Weighted clusters for a compass–Heisenberg-type model on the hyperkagome lattice, K = (−1, −1, −1), J = 0.3

Spins 1/2 with Pauli matrices σ = (X, Y, Z) sit on the infinite hyperkagome lattice (corner-sharing triangles in three dimensions). Its 3D cell has six sites (A1 to A3, B1 to B3), and B1(0,0,1) is B1 shifted by (0,0,1) cells. Each cell's twelve bonds form three symmetry classes:
class 1, K₁ = −1: x-bonds A1–B1, A1–B2, A2–B1(0,0,1), A2–B3(−1,0,0), A3–B2(0,−1,0), A3–B3 (making chains)
class 2, K₂ = −1: y-bonds A1–A2, A1–A3, A2–A3 (making triangles)
class 3, K₃ = −1: y-bonds B1–B2, B1–B3(−1,0,−1), B2–B3(0,1,0) (making chains)
H = Σ K σᵞᵢσᵞⱼ + J Σ σᵢ·σⱼ counts each bond once, with J = 0.3. Here γ is the bond's own axis. Bound the ground-state energy per site, e.

Bounds are rounded outwards (lower ones down, upper ones up), and a tiny safety margin can shift even round values. Gaps and percentages come from the printed numbers.

Let k₁, k₂, k₃ be the means of ⟨σᵞσᵞ⟩ over each class and c₁, c₂, c₃ those of ⟨σ·σ⟩ over each class. Then e = −k₁ − 0.5 k₂ − 0.5 k₃ + 0.3 c₁ + 0.15 c₂ + 0.15 c₃. One bond is diagonal in Bell states, with levels 0.1, 1.3, −0.7, −0.7. Term by term, e ≥ −2 × 0.7 = −1.4000.

Any state bounds e from above. These repeat a unit along the given cell vectors, perhaps with commuting or disjoint gates on top, so that interval arithmetic can evaluate them on the infinite lattice.
optimized unit | repeated by | e ≤
six unentangled spins | (1,0,0) (0,1,0) (0,0,1) | −1 + 10⁻⁶
six spins with 12 commuting gates exp(−iθSᶻSᶻ), one a bond, in local axes | (1,0,0) (0,1,0) (0,0,1) | −1.0226
one 13-site and one 11-site cluster | (1,2,1) (1,0,1) (1,0,−1) | −1.0195
one 13-site and one 11-site cluster joined by three 4-site and two 3-site gates | (1,1,0) (1,−1,0) (0,1,2) | −1.0236

For Anderson's cluster bound, spread one cell's total couplings, −6 for k₁, −3 for k₂, −3 for k₃, 1.8 for c₁, 0.9 for c₂ and 0.9 for c₃, over the matching terms in a cluster, to make an operator W. Averaged over its symmetry copies, ⟨W⟩ = 6e in the ground state, so e ≥ λ/6 for its lowest eigenvalue λ. The weights can be tuned, and other terms added with weights that cancel over equivalent places, since neither changes that average. These are five of 38 clusters tried with tuned weights, each the best trade-off of bound and simplicity in its size range, except IV, picked as a weaker contrast:
I, a class-1 bond with four of its five neighbours: A1, B1, B2, A3, A2, A2(0,0,−1)
II, a class-1 bond with its five neighbours and one further site: A1, B1, B2, A3, A2, B3(−1,0,−1), A2(0,0,−1), A3(0,1,0)
III, B1 with its four neighbours and six further sites: B1, A1, A2(0,0,−1), B2, B3(−1,0,−1), A3, A3(0,0,−1), A2, A1(0,0,−1), A3(0,1,0), A3(−1,0,−1)
IV, a class-3 bond with its five neighbours and four further sites: B1, B2, A1, A2(0,0,−1), A3(0,1,0), B3(0,1,0), B3(−1,0,−1), A2(0,1,0), A3(0,0,−1), A2(1,1,0), A3(−1,0,−1)
V, B1 with its four neighbours and eight further sites: B1, A1, A2(0,0,−1), B2, B3(−1,0,−1), A3, A3(0,0,−1), A2, A1(0,0,−1), A3(0,1,0), A3(−1,0,−1), B2(0,−1,0), B3(0,0,−1)

The table has certified lower bounds on e, with the number of free weights in brackets. The gap is from a row's best bound to the best trial state's energy, relative to that energy's magnitude, 1.0236.
cluster | sites | bonds by class | equal weights | tuned weights | added pair terms | added four-site terms | gap | seconds
I | 6 | 3+3+1 | −1.0531 | −1.0341 (8) | −1.0309 (22) | −1.0309 (70) | 0.71% | 0.3
II | 8 | 5+3+2 | −1.0481 | −1.0275 (14) | −1.0256 (49) | not run | 0.20% | 2
III | 11 | 6+6+2 | −1.0444 | −1.0258 (8) | −1.0249 (34) | not run | 0.13% | 7
IV | 11 | 8+2+3 | −1.0401 | −1.0324 (8) | −1.0317 (31) | not run | 0.79% | 3
V | 13 | 8+6+2 | −1.0471 | −1.0257 (10) | −1.0245 (44) | not run | 0.088% | 65
On V, tuned weights close 91% of the gap from −1.0471 and added pair terms 5.1%. The 8 sites of II beat the 11 of IV by 0.0061.

Number the sites of III from 1 to 11. Each row's terms share its weight evenly.
for | terms | equal weight | mean in a ground state of that W | tuned weight
k₁ | 1–2, 1–3 | −2 | 0.129 | −3.671
k₁ | 2–4, 3–5 | −2 | 0.223 | −1.342
k₁ | 4–10, 5–11 | −2 | 0.359 | −0.987
k₂ | 2–6, 3–7 | −1 | 0.957 | −2.325
k₂ | 2–8, 3–9 | −1 | 0.957 | −2.325
k₂ | 6–8, 7–9 | −1 | 0.999 | 1.65
k₃ | 1–4, 1–5 | −3 | 0.905 | −3
c₁ | 1–2, 1–3 | 0.6 | −0.715 | 1.235
c₁ | 2–4, 3–5 | 0.6 | −0.535 | 0.21
c₁ | 4–10, 5–11 | 0.6 | −0.277 | 0.355
c₂ | 2–6, 3–7 | 0.3 | 0.947 | 0.413
c₂ | 2–8, 3–9 | 0.3 | 0.947 | 0.412
c₂ | 6–8, 7–9 | 0.3 | 1.000 | 0.075
c₃ | 1–4, 1–5 | 0.9 | 0.924 | 0.9
Equal weights let k₁ be 0.129 on 1–2 but 0.359 on the equivalent 4–10. Tuning gives these two terms the weights −1.8 and −0.49, and both means become 0.142 in a mixture of the tuned W's lowest states. With these rounded weights, interval Cholesky factorization proves W ≥ −6.1548, so e ≥ −1.0258.

The best lower bound is the table's entry for V with added pair terms, whose certificate isn't printed. So −1.0245 ≤ e ≤ −1.0236. Diagonalizing 12 sites with periods (1,1,0) (1,0,1) (0,1,1) gives an uncertified −1.0239.

Retuning cluster III, without added terms, at other values of J gives these bounds, beside some of its uncertified means:
J | e ≥ | c₁ | c₂ | c₃
−0.3 | −1.7649 | 0.95 | 0.95 | 0.98
−0.1 | −1.3892 | 0.88 | 0.91 | 0.97
0.1 | −1.1165 | −0.09 | 0.72 | 0.95
0.5 | −1.0001 | −1.00 | 1.00 | 1.00
0.7 | −1.0332 | −1.29 | 0.90 | 0.95
1.1 | −1.5790 | −1.02 | −0.93 | −0.52
Used as a trial state at another J, the original ground state has energy e + (c₁ + 0.5 c₂ + 0.5 c₃)(J − 0.3), which can't be below that row's bound. Since e ≤ −1.0236, J = 0.5 gives c₁ + 0.5 c₂ + 0.5 c₃ ≥ (−1.0001 + 1.0236)/0.2 ≥ 0.117 and J = 0.1 gives c₁ + 0.5 c₂ + 0.5 c₃ ≤ (−1.1165 + 1.0236)/(−0.2) ≤ 0.465.